The best order of 6 unequal parallel dipoles in a linear harmonic trap

6 classical particles move on the x axis: 3 of kind A (moment q = 2, trap energy x²), 2 of kind B (moment q = 6, trap energy 3x²) and 1 of kind C (moment q = 9, trap energy 4.5x²). A pair at distance r adds qq′/r³. Find the order in the ground state, and enclose its energy E₀.

Bounds, including the cost of other orders, are rounded outwards (lower ones down, upper ones up), and the closest rival's energy down and its slack up. Percentages come from the printed bounds.

Clusters first. Write each trap energy as kx²/2. The k total 27, so Lagrange's identity bounds the trap energy below by Σ_pairs kk′r²/54, and each pair can be minimized alone.
pair | number | energy | best r | minimum
AA | 3 | (2/27)r² + 4/r³ | 2.408 | 0.7160
AB | 6 | (2/9)r² + 12/r³ | 2.408 | 2.1480
AC | 3 | (1/3)r² + 18/r³ | 2.408 | 3.2220
BB | 1 | (2/3)r² + 36/r³ | 2.408 | 6.4439
BC | 2 | r² + 54/r³ | 2.408 | 9.6659
So E₀ ≥ 50.47. The sum of a triple's three such pair energies has the minimum (certified as below) AAA 2.836 (×1), ABA 5.885 (×6), ACA 8.079 (×3), ABB 13.065 (×3), ACB 17.552 (×6), BCB 32.670 (×1). Each pair lies in 4 triples, and dividing the total by 4 gives E₀ ≥ 59.89. The 15 clusters of 4, divided by 6, give 70.17. The 6 clusters of 5, divided by 4, give 79.67.

In a fixed order each pair energy is convex in x′ − x, so it lies above its tangent at trial positions, a constant force 3qq′/r⁴. The particles then decouple. With G the net force on one from the others, minimizing kx²/2 − Gx gives E ≥ E_trial − Σ (kx − G)²/(2k) for that whole order. Take AABCBA at −3.9, −2.74, −1.41, 0.28, 2.02, 3.55. For each later particle, a row gives the distance, the pair energy and the force on that particle.
A₁ | 1.16, 2.5626, 6.627 | 2.49, 0.7773, 0.936 | 4.18, 0.2465, 0.177 | 5.92, 0.0578, 0.029 | 7.45, 0.0097, 0.004
A₂ | 1.33, 5.1007, 11.505 | 3.02, 0.6535, 0.649 | 4.76, 0.1113, 0.07 | 6.29, 0.0161, 0.008
B₃ | 1.69, 11.1875, 19.859 | 3.43, 0.8921, 0.78 | 4.96, 0.0983, 0.059
C₄ | 1.74, 10.2505, 17.673 | 3.27, 0.5148, 0.472
B₅ | 1.53, 3.3505, 6.57
particle | G | kx | slack
A₁ | −7.773 | −7.8 | 0.00018
A₂ | −5.605 | −5.48 | 0.0039
B₃ | −8.257 | −8.46 | 0.0034
C₄ | 2.54 | 2.52 | 2.2×10⁻⁵
B₅ | 11.982 | 12.12 | 0.0016
A₆ | 7.113 | 7.1 | 4.2×10⁻⁵
The rows' pair energies sum to 3.6539 + 5.8816 + 12.1779 + 10.7653 + 3.3505, and the trap adds 53.8784. The minimum for AABCBA is therefore in [89.6984, 89.7076].

trial for AABCBA | lower | upper | gap/E₀
equal spacing 1.5 from −4.15, matched to the equilibrium | 36 | 95 | 66%
equilibrium rounded to 0.1 | 87.6 | 89.8 | 2.5%
equilibrium rounded to 0.01 | 89.6984 | 89.7076 | 0.010%
equilibrium rounded to 0.001 | 89.70676 | 89.70717 | 0.00046%
Measured from the final upper bound, the cluster bounds leave 44%, 33%, 22% and 11%.

The closest rival, AACBBA, taken at −3.79, −2.62, −1.14, 0.53, 2.1, 3.62, has the unbalanced forces −0.056, −0.057, 0.207, −0.053, 0.004, 0.016, so it can't go below its energy less its slack, 90.478 − 0.005 = 90.473. Certifying all 30 orders (up to reflection) at their equilibria, in interval arithmetic, took 0.05 s. The table has the lowest 14 and the highest two.
rank | order | spacings | E, at least
1 | AABCBA | 1.16, 1.33, 1.69, 1.74, 1.53 | 89.70714
2 | AACBBA | 1.17, 1.48, 1.67, 1.57, 1.52 | 90.477
3 | AABBCA | 1.15, 1.32, 1.52, 1.68, 1.70 | 92.06
4 | ABACBA | 1.51, 1.22, 1.32, 1.73, 1.53 | 92.62
5 | AABCAB | 1.16, 1.33, 1.68, 1.35, 1.28 | 94.63
6 | AAACBB | 1.14, 1.02, 1.37, 1.67, 1.64 | 94.69
7 | AAABCB | 1.13, 1.00, 1.23, 1.66, 1.81 | 95.45
8 | ABABCA | 1.50, 1.21, 1.18, 1.67, 1.69 | 95.48
9 | ABBACA | 1.51, 1.55, 1.18, 1.31, 1.68 | 95.58
10 | AACBAB | 1.17, 1.48, 1.65, 1.21, 1.26 | 95.88
11 | AABACB | 1.15, 1.31, 1.19, 1.30, 1.80 | 96.69
12 | AACABB | 1.16, 1.47, 1.30, 1.18, 1.62 | 97.09
13 | ABACAB | 1.50, 1.22, 1.31, 1.35, 1.27 | 97.65
14 | ABCAAB | 1.52, 1.72, 1.29, 0.92, 1.24 | 98.98
29 | BAAABC | 1.21, 0.89, 0.87, 1.13, 1.67 | 113.05
30 | BBAAAC | 1.58, 1.12, 0.86, 0.87, 1.28 | 114.50
The first equilibrium's energy is at most 89.70715. So 89.70714 ≤ E₀ ≤ 89.70715, and the ground state is AABCBA. Any inequivalent order costs at least 0.76 more, about 0.85% of E₀.